Ising model on the close-packed bilayer, with J₁, J₁′, J₃ and h

The infinite close-packed bilayer consists of the integer points (x, y, z) with z = 0 or 1 and x − y ≡ z mod 3, with metric R² = x² + xy + y² + 2z². Each site has a spin σ = ±1, and H = Σ J σᵢσⱼ − Σ h σᵢ, counting each pair once, with couplings labelled by symmetry class.

class | R² | example | pairs per site
1 | 3 | (0,0,0) to (1,1,0), Δz = 0 | 3
1′ | 3 | (0,0,0) to (1,0,1), Δz = ±1 | 3/2
3 | 9 | (0,0,0) to (3,0,0), Δz = 0 | 3

Bound the ground-state energy per site, E₀, for (J₁, J₁′, J₃, h) = (4, 1, 1, 16), (5, 5, 5, 26), (6, −3, 5, 23), (4, 2, −1, 27), (5, 4, −1, 2) and (−5, 4, 3, 4).

With spatial averages M = ⟨σ⟩ and C = ⟨σᵢσⱼ⟩, the energy per site is E = 3J₁C₁ + (3/2)J₁′C₁′ + 3J₃C₃ − hM. An inequality that holds in every state of a small cluster can be averaged over all the cluster's symmetry images. That makes it a linear constraint on these moments in any configuration, periodic or not. Below, a, b, c, … are the values on a cluster's sites, in order, and brackets give the classes of their pairs. Each step adds a constraint that the last optimum violates, and minimizes E again. The steps were picked from a wider search, with the final certificate known.

For (4, 1, 1, 16), E = −16M + 12C₁ + (3/2)C₁′ + 3C₃. Term by term, E ≥ −65/2 at the moments (M, C₁, C₁′, C₃) = (1, −1, −1, −1).
On the pair a (0,0,0), b (1,1,0) [in class 1], L₁ = ⟨(1−a)(1−b)⟩ = 1 − 2M + C₁ ≥ 0. It was −2 at the last optimum; now linear programming gives E ≥ −33/2 at (0, −1, −1, −1).
On the equilateral triangle a (0,0,0), b (1,1,0), c (−1,2,0) [all pairs in class 1], ⟨(a+b+c)²⟩ = 3 + 6C₁ ≥ 1, as the sum is odd, so L₂ = 1 + 3C₁ ≥ 0. It was −2; now E ≥ −83/6 at (1/3, −1/3, −1, −1).
On (0,0,0), (3,0,0) [in class 3], L₃ = ⟨(1−a)(1−b)⟩ = 1 − 2M + C₃ ≥ 0. It was −2/3; now E ≥ −71/6 at (1/3, −1/3, −1, −1/3).
On (0,0,0), (1,0,1) [in class 1′], L₄ = ⟨(1−a)(1−b)⟩ = 1 − 2M + C₁′ ≥ 0. It was −2/3; now E ≥ −65/6 at (1/3, −1/3, −1/3, −1/3).
On the rhombus a (2,−1,0), b (0,0,0), c (3,0,0), d (1,1,0) [ab, ac, ad, bd, cd in class 1; bc in 3], ⟨(a+b+c+d−1)²⟩ = 5 − 8M + 10C₁ + 2C₃ ≥ 1, so L₅ = 2 − 4M + 5C₁ + C₃ ≥ 0. It was −4/3; now E ≥ −8 at (1/2, 0, 0, 0).
The certificate is E + 8 = (11/8)L₁ + (7/8)L₃ + (3/2)L₄ + (17/8)L₅, in which no term is negative. From above, a search of periodic cells suggests σ = −1 only at (0,0,0), (0,2,1), with periods (2,2,0), (−2,4,0) (8-site cell). Per cell 12 of 24, 6 of 12 and 12 of 24 pairs are antiparallel, which matches the optimum, so E₀ = −8.
Relative to the ordering energy (a uniformly random configuration’s energy minus this one’s), 8, the gap went 306%, 106%, 73%, 48%, 35%, 0, and dropping one constraint reopens it to 14% (L₁), 15% (L₃), 19% (L₄) or 35% (L₅). For general couplings the multipliers are (5h − 6J₁ − 15J₁′ − 30J₃)/8 on L₁, (18J₃ + h − 6J₁ − 3J₁′)/8 on L₃, 3J₁′/2 on L₄ and (6J₁ + 3J₁′ + 6J₃ − h)/8 on L₅. Varying h alone, the proof holds for 69/5 ≤ h ≤ 33. Above 33 the structure is beaten by σ = +1 everywhere, with moments (1, 1, 1, 1).

For (5, 5, 5, 26), E = −26M + 15C₁ + (15/2)C₁′ + 15C₃. With L₁ to L₅, E ≥ −51/2 at (0, −1/5, −1, −1).
On (0,0,0), (1,1,0), (1,0,1) [ab in 1; ac, bc in 1′], (a+b+c)² ≥ 1 gives L₆ = 1 + C₁ + 2C₁′ ≥ 0. It was −6/5; now E ≥ −21 at (0, −1/5, −2/5, −1).
On (0,0,0), (3,0,0), (0,3,0) [all pairs in class 3], (a+b+c)² ≥ 1 gives L₇ = 1 + 3C₃ ≥ 0. It was −2; now E ≥ −155/9 at (5/18, −1/9, −4/9, −1/3).
On the centred triangle a (0,0,0), b (3,0,0), c (1,1,0), d (0,3,0) [ac, bc, cd in 1; ab, ad, bd in 3], ⟨(a+b+c+d−1)²⟩ = 5 − 8M + 6C₁ + 6C₃ ≥ 1, so L₈ = 2 − 4M + 3C₁ + 3C₃ ≥ 0. It was −4/9; now E ≥ −61/4 at (1/4, 0, −1/2, −1/3).
On the regular tetrahedron a (2,−1,0), b (0,0,0), c (1,1,0), d (1,0,1) [ab, ac, bc in 1; ad, bd, cd in 1′], ⟨(a+b+c+d−1)²⟩ = 5 − 8M + 6C₁ + 6C₁′ ≥ 1, so L₉ = 2 − 4M + 3C₁ + 3C₁′ ≥ 0. It was −1/2; now E ≥ −29/2 at (1/3, 1/9, −1/3, −1/3).
The certificate is E + 29/2 = 3L₃ + (3/2)L₇ + (5/2)L₈ + (5/2)L₉. Take σ = −1 only where x − y ≡ 0, 4 mod 9 (6-site cell). Per cell 8 of 18, 6 of 9 and 12 of 18 pairs are antiparallel, which matches the optimum, so E₀ = −29/2.
Relative to the ordering energy, 29/2, the gap went 76%, 45%, 19%, 5.2%, 0, and dropping one constraint reopens it to 8.3% (L₇), 9.2% (L₈) or 5.2% (L₉). Dropping just L₃ costs nothing. The simpler choice of σ = −1 only where x + y ≡ 0 mod 2 (4-site cell) has moments (0, −1/3, −1/3, −1/3), so the certificate's nonzero term is L₃ = 2/3, and it lies 3·(2/3) = 2 above the lower bound.

For (6, −3, 5, 23), E = −23M + 18C₁ − (9/2)C₁′ + 15C₃. With L₁ to L₉, E ≥ −16 at (1/2, 0, 1, 0).
On the sites of L₆, (a+b−c)² ≥ 1 gives L₁₀ = 1 + C₁ − 2C₁′ ≥ 0. It was −1; now E ≥ −55/4 at (1/2, 0, 1/2, 0).
On the sites of L₉, ⟨(a+b+c−d−1)²⟩ = 5 − 4M + 6C₁ − 6C₁′ ≥ 1, so L₁₁ = 2 − 2M + 3C₁ − 3C₁′ ≥ 0. It was −1/2; now E ≥ −79/6 at (1/3, 1/9, 5/9, −1/3).
The certificate is E + 79/6 = L₃ + (14/3)L₈ + (1/2)L₁₀ + (7/6)L₁₁. Take σ = −1 only where x − y ≡ 0, 1 mod 9 (6-site cell). Per cell 8 of 18, 2 of 9 and 12 of 18 pairs are antiparallel, which matches the optimum, so E₀ = −79/6.
Relative to the ordering energy, 79/6, the gap went 22%, 4.4%, 0, and dropping one constraint reopens it to 10% (L₃), 18% (L₈) or 4.4% (L₁₁). Dropping just L₁₀ costs nothing. For general couplings the multipliers are (h − 4J₁ − J₁′)/2 on L₃, (4J₁ + J₁′ + 6J₃ − h)/6 on L₈, (6J₃ − 2J₁ − 2J₁′ − h)/2 on L₁₀ and (4J₁ + J₁′ − 12J₃ + 2h)/6 on L₁₁. Varying h alone, the proof holds for 21 ≤ h ≤ 24. Below 21 the structure is beaten by σ = −1 only where x + y + z ≡ 0 mod 2 (4-site cell), with moments (0, −1/3, 1/3, −1/3). Above 24 it is beaten by σ = −1 only at (0,0,0), (1,0,1), with periods (2,2,0), (−2,4,0) (8-site cell), with moments (1/2, 0, 1/3, 0).

For (4, 2, −1, 27), E = −27M + 12C₁ + 3C₁′ − 3C₃. With L₁ to L₁₁, E ≥ −33/2 at (1/2, 0, 0, 1).
On a (2,−1,0), b (0,0,0), c (3,0,0), d (1,1,0), e (1,0,1), f (0,2,1) [ab, ac, ad, bd, cd, ef in 1; ae, be, de, df in 1′; bf, ce in a further class 2, with R² = 6; bc in 3; af, cf in a further class 3′, with R² = 9], ⟨(a+2b−c+d+2e+f−3)²⟩ = 21 − 36M + 10C₁ + 18C₁′ − 4C₃ ≥ 1, so L₁₂ = 10 − 18M + 5C₁ + 9C₁′ − 2C₃ ≥ 0. It was −1; now E ≥ −81/5 at (3/5, 1/5, 1/5, 1).
On a (0,0,0), b (1,1,0), c (−1,2,0), d (0,3,0), e (1,0,1), f (−1,1,1), g (0,2,1), add these lines, whose means follow the arrows:
  −a − 2d − 3(b + c + e + f + g) → −18M
  bc + bd + cd + ef + eg + fg → 6C₁
  3dg + ae + af + be + bg + cf + cg → 9C₁′
  −3ad → −3C₃
  bf + ce − 2ag → 0, in class 2
Over 2⁷ states the least sum is −10, so L₁₃ = 10 − 18M + 6C₁ + 9C₁′ − 3C₃ ≥ 0. It was −4/5; now E ≥ −16 at (2/3, 1/3, 1/3, 1).
The certificate is E + 16 = (21/2)L₁ + (3/4)L₄ + (1/4)L₁₃ + (9/4)(1 − C₃). Take σ = −1 only where 3x + z ≡ 1 mod 9 (6-site cell). Per cell 6 of 18, 3 of 9 and 0 of 18 pairs are antiparallel, which matches the optimum, so E₀ = −16.
Relative to the ordering energy, 16, the gap went 3.1%, 1.3%, 0, and dropping one constraint reopens it to 11% (L₁), 2.1% (L₄) or 1.3% (L₁₃). As C₁ = 1/3 − (3/2)L₄ + (1/6)L₁₃ − (1/2)(1 − C₃), any configuration within ε of E₀ has 1/3 − 2ε ≤ C₁ ≤ 1/3 + (2/3)ε.

For (5, 4, −1, 2), E = −2M + 15C₁ + 6C₁′ − 3C₃. With L₁ to L₁₃, E ≥ −10 at (0, −1/3, −1/3, 1).
On a (0,0,0), b (1,1,0), c (−1,2,0), d (0,3,0), e (1,0,1), f (0,2,1), add:
  bc + bd + cd + ef → 4C₁
  2df + ae + be + bf + cf → 6C₁′
  −2ad → −2C₃
  ce − af → 0, in class 2
Over 2⁶ states the least sum is −4, so L₁₄ = 2 + 2C₁ + 3C₁′ − C₃ ≥ 0. It was −2/3; now E ≥ −9 at (1/6, −1/3, −1/9, 1).
On the sites of L₁₃, add:
  −(a + b + c + e + f + g) → −6M
  ab + ac + bc + ef + eg + fg → 6C₁
  3dg + ae + af + be + bg + cf + cg → 9C₁′
  −3ad → −3C₃
  bf + ce − 2ag → 0, in class 2
Over 2⁷ states the least sum is −6, so L₁₅ = 2 − 2M + 2C₁ + 3C₁′ − C₃ ≥ 0. It was −1/3; now E ≥ −26/3 at (0, −1/3, −1/9, 1).
The certificate is E + 26/3 = (11/3)L₂ + L₁₄ + L₁₅ + (1 − C₃). Take σ = −1 only where 3x + z ≡ 0, 1, 6 mod 9 (6-site cell). Per cell 12 of 18, 5 of 9 and 0 of 18 pairs are antiparallel, which matches the optimum, so E₀ = −26/3.
Relative to the ordering energy, 26/3, the gap went 15%, 3.8%, 0, and dropping one constraint reopens it to 56% (L₂), 7.7% (L₁₄) or 3.8% (L₁₅). As M = (1/2)L₁₄ − (1/2)L₁₅, any configuration within ε of E₀ has −(1/2)ε ≤ M ≤ (1/2)ε.

For (−5, 4, 3, 4), E = −4M − 15C₁ + 6C₁′ + 9C₃. With L₁ to L₁₅, E ≥ −24 at (0, 1, −1, −1/3).
On (0,0,0), (3,0,0), (1,1,0) [ac, bc in 1; ab in 3], (a+b−c)² ≥ 1 gives L₁₆ = 1 − 2C₁ + C₃ ≥ 0. It was −4/3; now E ≥ −38/3 at (1/6, 1/3, −2/3, −1/3).
On the sites of L₈, ⟨(a+b−c+d−1)²⟩ = 5 − 4M − 6C₁ + 6C₃ ≥ 1, so L₁₇ = 2 − 2M − 3C₁ + 3C₃ ≥ 0. It was −1/3; now E ≥ −88/7 at (1/7, 3/7, −5/7, −1/7).
On a cluster of 13 sites, optimized weights (not listed), checked on all 2¹³ states, give L₁₈ = 22 − 10M − 25C₁ + 12C₁′ + 17C₃ ≥ 0. It was −8/7; now E ≥ −136/11 at (1/11, 7/11, −9/11, 3/11).
The certificate is E + 136/11 = (12/11)L₄ + (15/11)L₆ + (65/11)L₁₆ + (2/11)L₁₈. Take σ = −1 only where z ≡ 0 mod 2 (2-site cell). Per cell 0 of 6, 3 of 3 and 0 of 6 pairs are antiparallel, and the moments are (0, 1, −1, 1), so −136/11 ≤ E₀ ≤ −12. The gap, (2/11)·2 = 4/11, comes from L₁₈ = 2. The search did not close it.
Relative to the ordering energy, 12, the gap went 100%, 5.6%, 4.8%, 3.0%, and dropping one constraint widens it to 4.8% (L₄), 5.6% (L₆), 22% (L₁₆) or 4.8% (L₁₈).

The searches whose results were kept took 1 s.